Overlapping pair projectors on a graph of six sites and nine bonds

Each site has d states, and Pᵢⱼ projects two sites on the pair state (i,j) = Σₖ|kk⟩/√d. Enclose the lowest eigenvalue E₀ of
  (a) H = −4P₁₂ − 4P₁₃ − 3P₂₃ − 3P₂₄ − P₃₄ − P₃₅ − 3P₃₆ − 3P₄₆ − 3P₅₆, with d = 5
  (b) H = −2P₁₂ − 2P₁₃ − 2P₂₃ − 2P₂₄ − 3P₃₄ − 2P₃₅ − 2P₃₆ − 2P₄₆ − 2P₅₆, with d = 3
  (c) H = −P₁₂ − 4P₁₃ − 2P₂₃ − 2P₂₄ − 4P₃₄ − 2P₃₅ − 2P₃₆ − 4P₄₆ − 2P₅₆, with d = 5

Bounds, including intermediate ones, are rounded outwards (lower ones down, upper ones up). Percentages come from the rounded numbers as printed.

(a) Giving each term its own lowest eigenvalue, E₀ ≥ −25. Two projectors that share a site obey PP′P = P/d², so their ranges overlap by 1/d. Divide each bond's coupling into weights w for its two ends. Around one site, Σ wP is then at most the top eigenvalue of the Gram matrix with diagonal w and other entries √(ww′)/d. That matrix is diagonal plus rank one, so a number λ, no less than any w, is at least that eigenvalue if Σ w/(dλ − (d − 1)w) ≤ 1. Split −H into the left sides of
  (3/2)P₁₂ + 2P₁₃ ≤ 2.18, as 1.5/4.9 + 2/2.9 ≤ 0.9958
  (5/2)P₁₂ + 2P₂₃ + (5/2)P₂₄ ≤ 3.31, as 2.5/6.55 + 2/8.55 + 2.5/6.55 ≤ 0.9973
  2P₁₃ + P₂₃ + P₃₄ + P₃₅ + P₃₆ ≤ 2.4, as 2/4 + 1/8 + 1/8 + 1/8 + 1/8 = 1
  (1/2)P₂₄ + (1/2)P₄₆ ≤ 0.6, as 0.5/1 + 0.5/1 = 1
  2P₃₆ + (5/2)P₄₆ + 3P₅₆ ≤ 3.62, as 2/10.1 + 2.5/8.1 + 3/6.1 ≤ 0.9985
So E₀ ≥ −12.11.

For an upper bound, take 2a + b with a = (1,3)(2,4)(5,6), b = (1,2)(3,4)(5,6). Two such products, drawn together, form loops, and overlap by d^(loops − pairs). Pᵢⱼ multiplies that by 1 if i and j are an odd number of steps apart on a loop, by 1/d if an even number, and by 1/d² if on different loops. So
  ⟨a|H|a⟩ = −(10 + 15/25) = −53/5
  ⟨a|b⟩ = 1/5, ⟨a|H|b⟩ = −(1/5)(15 + 3/5 + 7/25) = −397/125
  ⟨b|H|b⟩ = −(8 + 17/25) = −217/25
and ⟨H⟩ = [4·(−53/5) + 4·(−397/125) − 217/25]/[4 + 4·(1/5) + 1] = −7973/725 ≤ −10.9972.

Hence −12.11 ≤ E₀ ≤ −10.9972, a gap of 11% of the trial energy's depth below the spectrum's mean (at −1).

(b) Term by term, E₀ ≥ −19. Split −H into the left sides of
  2P₁₂ + P₂₃ + (3/2)P₂₄ ≤ 2.62, as 2/3.86 + 1/5.86 + 1.5/4.86 ≤ 0.9975
  2P₁₃ + P₂₃ + (5/2)P₃₄ + 2P₃₅ + P₃₆ ≤ 4.16, as 2/8.48 + 1/10.48 + 2.5/7.48 + 2/8.48 + 1/10.48 ≤ 0.9968
  (1/2)P₂₄ + (1/2)P₃₄ + (1/2)P₄₆ ≤ 5/6, as 0.5/1.5 + 0.5/1.5 + 0.5/1.5 = 1
  P₃₆ + (3/2)P₄₆ + 2P₅₆ ≤ 2.62, as 1/5.86 + 1.5/4.86 + 2/3.86 ≤ 0.9975
So E₀ ≥ −307/30 ≥ −10.2334.

For an upper bound, take 2a + b + c with a = (1,2)(3,4)(5,6), b = (1,2)(3,5)(4,6), c = (1,3)(2,4)(5,6). So
  ⟨a|H|a⟩ = −(7 + 12/9) = −25/3
  ⟨a|b⟩ = 1/3, ⟨a|H|b⟩ = −(1/3)(11 + 2/3 + 6/9) = −37/9
  ⟨a|c⟩ = 1/3, ⟨a|H|c⟩ = −(1/3)(11 + 2/3 + 6/9) = −37/9
  ⟨b|H|b⟩ = −(6 + 13/9) = −67/9
  ⟨b|c⟩ = 1/9, ⟨b|H|c⟩ = −(1/9)(15 + 4/3) = −49/27
  ⟨c|H|c⟩ = −(6 + 13/9) = −67/9
and ⟨H⟩ = [4·(−25/3) + 4·(−37/9) + 4·(−37/9) − 67/9 + 2·(−49/27) − 67/9]/[4 + 4·(1/3) + 4·(1/3) + 1 + 2·(1/9) + 1] = −143/15 ≤ −9.5333.

Hence −10.2334 ≤ E₀ ≤ −9.5333, a gap of 9.4% of the trial energy's depth below the spectrum's mean (at −19/9). Numerically (uncertified) E₀ ≈ −9.9229, so the upper bound has 56% of the slack.

(c) Term by term, E₀ ≥ −23. Split −H into the left sides of
  P₁₂ + P₁₃ ≤ 1.2, as 1/2 + 1/2 = 1
  3P₁₃ + 2P₂₃ + (5/2)P₃₄ + 2P₃₅ + P₃₆ ≤ 4.05, as 3/8.25 + 2/12.25 + 2.5/10.25 + 2/12.25 + 1/16.25 ≤ 0.9957
  2P₂₄ + (3/2)P₃₄ + 2P₄₆ ≤ 2.62, as 2/5.1 + 1.5/7.1 + 2/5.1 ≤ 0.9956
  P₃₆ + 2P₄₆ + 2P₅₆ ≤ 2.51, as 1/8.55 + 2/4.55 + 2/4.55 ≤ 0.9961
So E₀ ≥ −10.38.

For an upper bound, take 2a + 2b + c with a = (1,3)(2,4)(5,6), b = (1,3)(2,5)(4,6), c = (1,2)(3,4)(5,6). So
  ⟨a|H|a⟩ = −(8 + 15/25) = −43/5
  ⟨a|b⟩ = 1/5, ⟨a|H|b⟩ = −(1/5)(12 + 11/25) = −311/125
  ⟨a|c⟩ = 1/5, ⟨a|H|c⟩ = −(1/5)(13 + 2/5 + 8/25) = −343/125
  ⟨b|H|b⟩ = −(8 + 15/25) = −43/5
  ⟨b|c⟩ = 1/25, ⟨b|H|c⟩ = −(1/25)(19 + 4/5) = −99/125
  ⟨c|H|c⟩ = −(7 + 16/25) = −191/25
and ⟨H⟩ = [4·(−43/5) + 8·(−311/125) + 4·(−343/125) + 4·(−43/5) + 4·(−99/125) − 191/25]/[4 + 8·(1/5) + 4·(1/5) + 4 + 4·(1/25) + 1] ≤ −9.5577.

Hence −10.38 ≤ E₀ ≤ −9.5577, a gap of 9.5% of the trial energy's depth below the spectrum's mean (at −23/25).